Delsarte–Yudin bounds for 15 axes on ℝP² with the flat-topped repulsion exp(−(r/0.8)³)

N = 15 undirected axes in ℝ³ act as classical particles. Two at an angle θ have the distance r = sin θ. The energy E sums exp(−(r/0.8)³) over all 105 pairs, and E₀ is its minimum. Particles may coincide.

Bounds are rounded outwards (lower ones down, upper ones up). Gaps and the slack on the trial come from the printed bounds.

Write exp(−(r/0.8)³) as f(t), with t = cos²θ. The zonal polynomials of ℝP² are P₁ = (3t − 1)/2, P₂ = (35t² − 30t + 3)/8, P₃ = (231t³ − 315t² + 105t − 5)/16, P₄ = (6435t⁴ − 12012t³ + 6930t² − 1260t + 35)/128, P₅ = (46189t⁵ − 109395t⁴ + 90090t³ − 30030t² + 3465t − 63)/256, … By the addition theorem, each structure factor S_k = 1 + (2/15) Σ_pairs P_k(t) is a sum of squares. For h = Σ c_k P_k,
E = 112.5 c₀ − 7.5 h(1) + Σ_pairs (f − h) + 7.5 Σ_(k≥1) c_k S_k,
so E₀ ≥ 112.5 c₀ − 7.5 h(1) if h ≤ f and c₁, c₂, … ≥ 0. Numerically f = 0.392 + 0.587 P₁ + 0.0922 P₂ − 0.0414 P₃ − 0.0209 P₄ − 0.00514 P₅ − 0.00151 P₆ + … The negative P₃ term rules out h = f.

Linear programs find h, and interval arithmetic proves h ≤ f. The dual optimum (uncertified) gives a particle w partners at each contact point t, and its first negative S_k shows the least degree worth trying next.
degree | t (w) with w ≥ 0.01 | f(t) | lower bound | next S_k ≤ −0.002 (k ≤ 30) | seconds
1 | 0.286 (14) | 0.308 | 32.29 | S₂ = −3.8 | 0.08
2 | 0.2 (12.5), 1 (1.5) | 0.247, 1 | 34.425 | – | 0.04

The best of 300 descents puts the particles on 6 sites, to within r = 0.02: 3 sites holding 3 and 3 sites holding 2. Pairs of sites lie at t = 0.136 (×3), 0.204 (×3), 0.208 (×6), 0.251 (×3). Its S_k start 0.025, 0.34, 6.4, 0.23, 2.3, 4.6. Its verified energy gives 34.425 ≤ E₀ ≤ 34.785. Random positions average 41.201, so the correlation energy (the amount that the upper bound saves) is 6.416. Relative to the correlation energy, the gap is 39% at degree 1 and 5.6% at 2.

A short certificate is exactly
h = 0.37266 + 0.5435 P₁ + 0.0838 P₂,
with h ≤ f proved on 16 subintervals. It has h(1) = 0.99996 against f(1) = 1, so E₀ ≥ 34.424. Its slack on the trial is 0.361. From unrounded values, the S_k supply 87.6% of that, including S₁ (28.1%) and S₂ (59.5%). The table shares out the rest, assigning the trial's pairs to the nearest local minimum of f − h.
t | P₁, P₂ | f | h | pairs | share of slack
0.2 | −0.2, −0.2 | 0.24720 | 0.24720 | 93 | 12.3%
1 | 1, 1 | 1.00000 | 0.99996 | 12 | 0.1%

The same h gives E₀ ≥ 0.18633N² − 0.49998N for every N.
N | lower | trial's sites × occupancy | upper
13 | 24.990 | 1×3 + 5×2 | 25.210
14 | 29.520 | 2×3 + 4×2 | 29.860
15 | 34.424 | 3×3 + 3×2 | 34.785
16 | 39.700 | 4×3 + 2×2 | 40.025
17 | 45.349 | 5×3 + 1×2 | 45.552

Must particles come close? If all pairs have r ≥ r₀, h ≤ f is only needed there, and degree 30 gives E ≥ 34.468 for r₀ = 0.05, E ≥ 34.583 for r₀ = 0.1 and E ≥ 34.947 for r₀ = 0.2. The last exceeds the upper bound, so every ground state has a pair with r < 0.2.